Binary alloy on the hcp lattice, with V₁, V₁′, V₂, V₃ and V₄

The infinite hcp lattice consists of the integer points (x, y, z) with x − y ≡ 0 mod 3 for even z and x − y ≡ 1 mod 3 for odd z, with metric R² = x² + xy + y² + 2z². Each site has an occupation n = 0 or 1, and H = Σ V nᵢnⱼ, counting each pair once, with couplings labelled by symmetry class. A solute atom has n = 1, and a host atom n = 0.

class | R² | example | pairs per site
1 | 3 | (0,0,0) to (1,1,0), Δz = 0 | 3
1′ | 3 | (0,0,0) to (1,0,1), Δz = ±1 | 3
2 | 6 | (0,0,0) to (0,2,1) | 3
3 | 8 | (0,0,0) to (0,0,2) | 1
4 | 9 | (0,0,0) to (2,1,1), Δz = ±1 | 6

Bound the least energy per site E₀ at each concentration θ from 0 to 1/2, for (V₁, V₁′, V₂, V₃, V₄) = (−4, −1, 1, 4, 3), (8, 6, 2, 3, 1), (6, 6, 1, −1, −3) and (4, 3, 2, 2, 1).

With spatial averages θ = ⟨n⟩ and P = ⟨nᵢnⱼ⟩, the energy per site is E = 3V₁P₁ + 3V₁′P₁′ + 3V₂P₂ + V₃P₃ + 6V₄P₄. An inequality that holds in every state of a small cluster can be averaged over all the cluster's symmetry images. That makes it a linear constraint on these moments in any configuration, periodic or not. Below, a, b, c, … are the values on a cluster's sites, in order, and brackets give the classes of their pairs. Coexisting domains of two structures attain the chord between their points (θ, E). Kanamori's method proves a chord to be E₀ by writing E minus the chord as a sum of nonnegative terms.

For (−4, −1, 1, 4, 3), E = −12P₁ − 3P₁′ + 3P₂ + 4P₃ + 18P₄. A search of periodic cells suggests these structures, with moments (θ, P₁, P₁′, P₂, P₃, P₄):
I: the pure host; (0, 0, 0, 0, 0, 0); E = 0
II: solute atoms only where z ≡ 0 mod 3 (6-site cell, space group P6₃/mmc); (1/3, 1/3, 0, 0, 0, 0); E = −4
III: solute atoms only where z ≡ 0 mod 2 (2-site cell, space group P-6m2); (1/2, 1/2, 0, 0, 1/2, 0); E = −4

On the right triangle a (0,0,0), b (1,1,0), c (0,2,1) [ab in class 1; bc in 1′; ac in 2], the integer N = a−b+c has ⟨N⟩ = θ and ⟨N²⟩ = 3θ − 2P₁ − 2P₁′ + 2P₂, so N(N−1) ≥ 0 gives L₁ = θ − P₁ − P₁′ + P₂ ≥ 0.
On the right triangle a (0,0,0), b (2,1,1), c (0,2,1) [bc in 1; ac in 2; ab in 4], (a+b−c)(a+b−c−1) ≥ 0 gives L₂ = θ − P₁ − P₂ + P₄ ≥ 0.
Chord I–II is exact, as E + 12θ = (15/2)L₁ + (9/2)L₂ + (9/2)P₁′ + 4P₃ + (27/2)P₄ ≥ 0.
On (0,0,0), (0,2,1), (0,0,2) [ab, bc in 2; ac in 3], (a+b+c−1)(a+b+c−2) ≥ 0 gives L₃ = 1 − 3θ + 2P₂ + P₃ ≥ 0.
Chord II–III is exact, as E + 4 = (7/2)L₁ + (17/2)L₂ + 4L₃ + (1/2)P₁′ + (19/2)P₄ ≥ 0.

The formation energies E − 10θ are −22/3 (II) and −9 (III). A linear program at fixed θ also bounds E₀, starting from the range that the one-site moment leaves each term alone (Fréchet's inequalities). The table gives its bound at the θ of II and III as larger clusters are admitted, and the worst gap there, relative to the 13/2 by which III beats a random arrangement with the same θ, which has E = 5/2.

θ | 1/3 | 1/2 | gap
each term alone (Fréchet) | −5 | −15/2 | 54%
plus L on ≤ 3 sites | −4 | −4 | 0

For (8, 6, 2, 3, 1), E = 24P₁ + 18P₁′ + 6P₂ + 3P₃ + 6P₄. The candidates are:
I: θ = 0, E = 0
IV: solute atoms only where 2x − z ≡ 0 mod 6 (6-site cell, space group R32); (1/6, 0, 0, 0, 0, 0); E = 0
V: solute atoms only where x + y + 3z ≡ 0, 3 mod 8 (16-site cell, space group P2₁/c); (1/4, 0, 1/24, 1/12, 0, 1/16); E = 13/8
VI: solute atoms only where y + z ≡ 0 mod 3 (6-site cell, space group C2/c); (1/3, 0, 1/9, 1/9, 0, 1/9); E = 10/3
VII: solute atoms only where 2x − z ≡ 0, 1 mod 5 (10-site cell, space group C2/c); (2/5, 1/15, 2/15, 1/5, 0, 1/6); E = 31/5
VIII: solute atoms only where 3x + z ≡ 0, 1, 4, 5 mod 9 (18-site cell, space group C2/c); (4/9, 1/9, 5/27, 5/27, 0, 5/27); E = 74/9
IX: solute atoms only where 2x − z ≡ 0, 1, 2 mod 6 (6-site cell, space group C2); (1/2, 1/6, 2/9, 2/9, 1/6, 2/9); E = 67/6

Chord I–IV is exact, as E = 24P₁ + 18P₁′ + 6P₂ + 3P₃ + 6P₄ ≥ 0.
On the triangular bipyramid a (1,0,−1), b (2,−1,0), c (0,0,0), d (1,1,0), e (1,0,1) [bc, bd, cd in 1; ab, ac, ad, be, ce, de in 1′; ae in 3], N = a+b+c+d+e has ⟨N⟩ = 5θ and ⟨N²⟩ = 5θ + 6P₁ + 12P₁′ + 2P₃, so (N−1)(N−2) ≥ 0 gives L₄ = 1 − 5θ + 3P₁ + 6P₁′ + P₃ ≥ 0.
On a (0,0,0), b (1,1,0), c (−1,2,0), d (1,0,1), e (2,1,1), f (0,2,1) [ab, ac, bc, de, df, ef in 1; ad, bd, be, bf, cf in 1′; af, cd in 2; ae, ce in 4], N = a+b+c+d+e+f has ⟨N⟩ = 6θ and ⟨N²⟩ = 6θ + 12P₁ + 10P₁′ + 4P₂ + 4P₄, so (N−1)(N−2) ≥ 0 gives L₅ = 1 − 6θ + 6P₁ + 5P₁′ + 2P₂ + 2P₄ ≥ 0.
On the regular octahedron a (0,0,0), b (1,1,0), c (−1,2,0), d (1,0,1), e (−1,1,1), f (0,2,1) [ab, ac, bc, de, df, ef in 1; ad, ae, bd, bf, ce, cf in 1′; af, be, cd in 2], N = a+b+c+d+e+f has ⟨N⟩ = 6θ and ⟨N²⟩ = 6θ + 12P₁ + 12P₁′ + 6P₂, so (N−1)(N−2) ≥ 0 gives L₆ = 1 − 6θ + 6P₁ + 6P₁′ + 3P₂ ≥ 0.
On a (0,0,0), b (1,1,0), c (−1,2,0), d (0,−1,1), e (1,0,1), f (−1,1,1), g (0,2,1), k (0,0,2), add these lines, whose means follow the arrows:
  −(a + b + c + d + e + f) → −6θ
  ab + ac + bc + de + df + ef + eg + fg → 8P₁
  ad + ae + af + be + bg + cf + cg + dk → 8P₁′
  bf + ce − gk → P₂
  ak → P₃
  bd + cd → 2P₄
Over 2⁸ states the least sum is −1, so L₇ = 1 − 6θ + 8P₁ + 8P₁′ + P₂ + P₃ + 2P₄ ≥ 0.
Chord IV–V is not proved: E − ((39/2)θ − 85/26) = (3/26)L₄ + (33/13)L₅ + (2/13)L₆ + (6/13)L₇ + (99/26)P₁ + (63/26)P₃ ≥ 0 falls 1/52 short, at moments (3/13, 0, 1/39, 1/13, 0, 2/39) for which no structure was found.
Chord V–VI is exact, as E − ((41/2)θ − 7/2) = (1/2)L₄ + 3L₅ + (9/2)P₁ + (5/2)P₃ ≥ 0.
On (0,0,0), (1,1,0), (−1,2,0) [all pairs in class 1], (a+b+c−1)(a+b+c−2) ≥ 0 gives L₈ = 1 − 3θ + 3P₁ ≥ 0.
On the sites of L₅, N = a+b+c+d+e+f has ⟨N⟩ = 6θ and ⟨N²⟩ = 6θ + 12P₁ + 10P₁′ + 4P₂ + 4P₄, so (N−2)(N−3) ≥ 0 gives L₉ = 3 − 12θ + 6P₁ + 5P₁′ + 2P₂ + 2P₄ ≥ 0.
Chord VI–VII is exact, as E − (43θ − 11) = (1/2)L₄ + (3/2)L₈ + 3L₉ + (5/2)P₃ ≥ 0.
On the sites of L₄, N = a+b+c+d+e has ⟨N⟩ = 5θ and ⟨N²⟩ = 5θ + 6P₁ + 12P₁′ + 2P₃, so (N−2)(N−3) ≥ 0 gives L₁₀ = 3 − 10θ + 3P₁ + 6P₁′ + P₃ ≥ 0.
Chord VII–VIII is exact, as E − ((91/2)θ − 12) = (3/2)L₈ + 3L₉ + (1/2)L₁₀ + (5/2)P₃ ≥ 0.
On a (0,0,0), b (1,0,1), c (2,1,1), d (0,2,1), e (0,0,2) [bc, bd, cd in 1; ab, be in 1′; ad, de in 2; ae in 3; ac, ce in 4], N = a+b+c+d+e has ⟨N⟩ = 5θ and ⟨N²⟩ = 5θ + 6P₁ + 4P₁′ + 4P₂ + 2P₃ + 4P₄, so (N−2)(N−3) ≥ 0 gives L₁₁ = 3 − 10θ + 3P₁ + 2P₁′ + 2P₂ + P₃ + 2P₄ ≥ 0.
Chord VIII–IX is exact, as E − (53θ − 46/3) = (7/3)L₈ + (4/3)L₉ + (4/3)L₁₀ + (5/3)L₁₁ ≥ 0.
The formation energies E − 57θ are −19/2 (IV), −101/8 (V), −47/3 (VI), −83/5 (VII), −154/9 (VIII) and −52/3 (IX). At θ = 1/2 the linear program's bound, with Fréchet's inequalities always kept, drops from 67/6 to 10 without L₈, 21/2 without L₉, 21/2 without L₁₀ and 43/4 without L₁₁. No other single L matters there.

For (6, 6, 1, −1, −3), E = 18P₁ + 18P₁′ + 3P₂ − P₃ − 18P₄. The candidates are:
I: θ = 0, E = 0
X: solute atoms only where 4x − y ≡ 0, 7 mod 18 (12-site cell, space group P2₁/m); (1/6, 0, 0, 0, 1/6, 1/12); E = −5/3
XI: solute atoms only where x − y ≡ 0, 4 mod 9 (6-site cell, space group Cmcm); (1/3, 1/9, 0, 1/9, 1/3, 2/9); E = −2
XII: solute atoms only where 2x − 4y + 7z ≡ 0, 1, 3, 7, 8, 10, 13 mod 14 (14-site cell, space group P-6); (1/2, 3/14, 1/7, 2/7, 1/2, 5/14); E = 5/14

On (0,0,0), (0,0,2) [in class 3], L₁₂ = ⟨b(1−a)⟩ = θ − P₃ ≥ 0.
On (0,0,0), (−1,2,0), (2,1,1) [ab in 1; ac, bc in 4], (a+b−c)(a+b−c−1) ≥ 0 gives L₁₃ = θ + P₁ − 2P₄ ≥ 0.
Chord I–X is exact, as E + 10θ = L₁₂ + 9L₁₃ + 9P₁ + 18P₁′ + 3P₂ ≥ 0.
On the tetrahedron a (0,0,0), b (0,3,0), c (1,0,1), d (−1,1,1) [cd in 1; ac, ad in 1′; bc, bd in 4; ab in a further class 4′, with R² = 9], N = a−b+c+d has ⟨N⟩ = 2θ and ⟨N²⟩ = 4θ + 2P₁ + 4P₁′ − 4P₄ − 2P₄′, so N(N−1) ≥ 0 gives θ + P₁ + 2P₁′ − 2P₄ − P₄′ ≥ 0. On the tetrahedron a (2,−1,0), b (0,0,0), c (3,0,0), d (0,2,1) [ab, ac in 1; bd in 2; ad, cd in 4; bc in 4′], N = a+b+c−d has ⟨N⟩ = 2θ and ⟨N²⟩ = 4θ + 4P₁ − 2P₂ − 4P₄ + 2P₄′, so N(N−1) ≥ 0 gives θ + 2P₁ − P₂ − 2P₄ + P₄′ ≥ 0. Adding these two cancels P₄′ and leaves L₁₄ = 2θ + 3P₁ + 2P₁′ − P₂ − 4P₄ ≥ 0.
Chord X–XI is exact, as E − (−2θ − 4/3) = (4/3)L₆ + L₁₂ + 7L₁₃ + L₁₄ + 8P₁′ ≥ 0.
On a (2,−1,0), b (0,0,0), c (1,1,0), d (2,1,1), e (0,2,1) [ab, ac, bc, de in 1; cd, ce in 1′; ad, be in 2; ae, bd in 4], N = c+d+e−a−b has ⟨N⟩ = θ and ⟨N²⟩ = 5θ + 4P₁′ − 4P₂ − 4P₄, so N(N−1) ≥ 0 gives L₁₅ = θ + P₁′ − P₂ − P₄ ≥ 0.
On the sites of L₆, N = a+b+c+d+e+f has ⟨N⟩ = 6θ and ⟨N²⟩ = 6θ + 12P₁ + 12P₁′ + 6P₂, so (N−2)(N−3) ≥ 0 gives L₁₆ = 1 − 4θ + 2P₁ + 2P₁′ + P₂ ≥ 0.
On a (0,0,0), b (1,1,0), c (−1,2,0), d (0,3,0), e (1,0,1), f (−1,1,1), g (2,1,1), k (0,2,1), add:
  3(d + g) − (c + e) − 2(a + f) → 0
  2(ac + ef) − (bc + bd + ek + gk) → 0, in class 1
  2(ae + af + cf) + be + bg + ck + dk → 10P₁′
  −2dg → −2P₂
  −2(ag + cg + de + df) → −8P₄
Over 2⁸ states the least sum is −2, so L₁₇ = 1 + 5P₁′ − P₂ − 4P₄ ≥ 0.
Chord XI–XII is exact, as E − ((99/7)θ − 47/7) = L₁₂ + (44/7)L₁₃ + 2L₁₅ + (41/7)L₁₆ + (6/7)L₁₇ ≥ 0.
The formation energies E − 20θ are −5 (X), −26/3 (XI) and −135/14 (XII). At θ = 1/2 the linear program's bound drops from 5/14 to −7/6 without L₁₃, −1/2 without L₁₆ and −1/2 without L₁₇. No other single L matters there.

For (4, 3, 2, 2, 1), E = 12P₁ + 9P₁′ + 6P₂ + 2P₃ + 6P₄. The candidates are:
I: θ = 0, E = 0
IV: θ = 1/6, E = 0
XIII: solute atoms only where 2x + 2y + z ≡ 1 mod 4 (4-site cell, space group Imm2); (1/4, 1/12, 0, 0, 0, 0); E = 1
VI: θ = 1/3, E = 7/3
XIV: solute atoms only where x + y + 4z ≡ 0, 1, 4, 7 mod 10 (20-site cell, space group P2₁/c); (2/5, 1/15, 1/6, 2/15, 0, 3/20); E = 4
VIII: θ = 4/9, E = 47/9
III: θ = 1/2, E = 7

Chord I–IV is exact, as E = 12P₁ + 9P₁′ + 6P₂ + 2P₃ + 6P₄ ≥ 0.
On a (0,0,0), b (1,1,0), c (−1,2,0), d (1,0,1), e (2,1,1), f (0,2,1), g (0,0,2), k (1,1,2), l (−1,2,2), add:
  b + k − 2(a + c + d + e + f + g + l) → −12θ
  3(ac + gl) + 2(de + df + ef) → 12P₁
  2(ad + cf + dg + fl) − (be + ek) → 6P₁′
  2(af + cd + dl + fg) → 8P₂
  2(ag + cl) → 4P₃
  3(ae + ce + eg + el) → 12P₄
  2(al + cg) − (ak + bg + bl + ck) → 0, in a further class 5, with R² = 11
Over 2⁹ states the least sum is −2, so L₁₈ = 1 − 6θ + 6P₁ + 3P₁′ + 4P₂ + 2P₃ + 6P₄ ≥ 0.
Chord IV–XIII is exact, as E − (12θ − 2) = (3/2)L₅ + (1/2)L₁₈ + P₂ + P₃ ≥ 0.
On the sites of L₁₁, N = a+b+c+d+e has ⟨N⟩ = 5θ and ⟨N²⟩ = 5θ + 6P₁ + 4P₁′ + 4P₂ + 2P₃ + 4P₄, so (N−1)(N−2) ≥ 0 gives L₁₉ = 1 − 5θ + 3P₁ + 2P₁′ + 2P₂ + P₃ + 2P₄ ≥ 0.
Chord XIII–VI is exact, as E − (16θ − 3) = L₅ + 2L₁₉ ≥ 0.
On the sites of L₁₈, add:
  −7(a + c + g + l) − 8(d + e + f) → −52θ
  4(ac + de + df + ef + gl) + ab + bc + gk + kl → 24P₁
  4(ad + cf + dg + fl) → 16P₁′
  4(af + cd + dl + fg) → 16P₂
  4(ag + cl) → 8P₃
  4(ae + ce + eg + el) → 16P₄
  2(al + cg) − (ak + bg + bl + ck) → 0, in class 5
Over 2⁹ states the least sum is −12, so L₂₀ = 3 − 13θ + 6P₁ + 4P₁′ + 4P₂ + 2P₃ + 4P₄ ≥ 0.
Chord VI–XIV is exact, as E − (25θ − 6) = L₉ + L₂₀ ≥ 0.
On a (1,0,−1), b (0,2,−1), c (0,0,0), d (3,0,0), e (−1,2,0), f (2,2,0), g (1,0,1), k (0,2,1), add:
  −3(a + b + g + k) − 4(d + f) → −20θ
  2df → 2P₁
  −(ac + be + cg + ek) → −4P₁′
  2(ad + bf + dg + fk) + ae + bc + ck + eg → 12P₂
  4(ag + bk) → 8P₃
  2(af + bd + dk + fg) → 8P₄
Over 2⁸ states the least sum is −6, so L₂₁ = 3 − 10θ + P₁ − 2P₁′ + 6P₂ + 4P₃ + 4P₄ ≥ 0.
On a (1,0,−1), b (2,−1,0), c (0,0,0), d (1,1,0), e (0,−1,1), f (1,0,1), g (−1,1,1), k (0,0,2), add:
  −4(a + k) − 5(b + d + e + g) − 9(c + f) → −46θ
  2(bc + bd + cd + ef + eg + fg) → 12P₁
  5cf + 3(bf + ce + cg + df) + 2(ab + ac + ad + ek + fk + gk) → 29P₁′
  be + dg → 2P₂
  4(af + ck) → 8P₃
  bg + de → 2P₄
Over 2⁸ states the least sum is −13, so L₂₂ = 13 − 46θ + 12P₁ + 29P₁′ + 2P₂ + 8P₃ + 2P₄ ≥ 0.
On a cluster of 9 sites, optimized weights (not listed), checked on all 2⁹ states, give L₂₃ = 3 − 11θ + 4P₁ + 2P₁′ + 2P₂ + P₃ + 4P₄ ≥ 0.
Chord XIV–VIII is not proved: E − ((55/2)θ − 1159/164) = (523/328)L₉ + (6/41)L₂₀ + (45/164)L₂₁ + (5/328)L₂₂ + (45/164)L₂₃ + (35/164)P₃ ≥ 0 falls 11/164 short, at moments (35/82, 31/246, 77/492, 71/492, 0, 145/984) for which no structure was found.
Chord VIII–III is exact, as E − (32θ − 9) = L₉ + 2L₁₁ ≥ 0.
The formation energies E − 35θ are −35/6 (IV), −31/4 (XIII), −28/3 (VI), −10 (XIV), −31/3 (VIII) and −21/2 (III). At θ = 1/2 the linear program's bound drops from 7 to 55/8 without L₉ and 34/5 without L₁₁. No other single L matters there.

The searches whose results were kept took 2 s.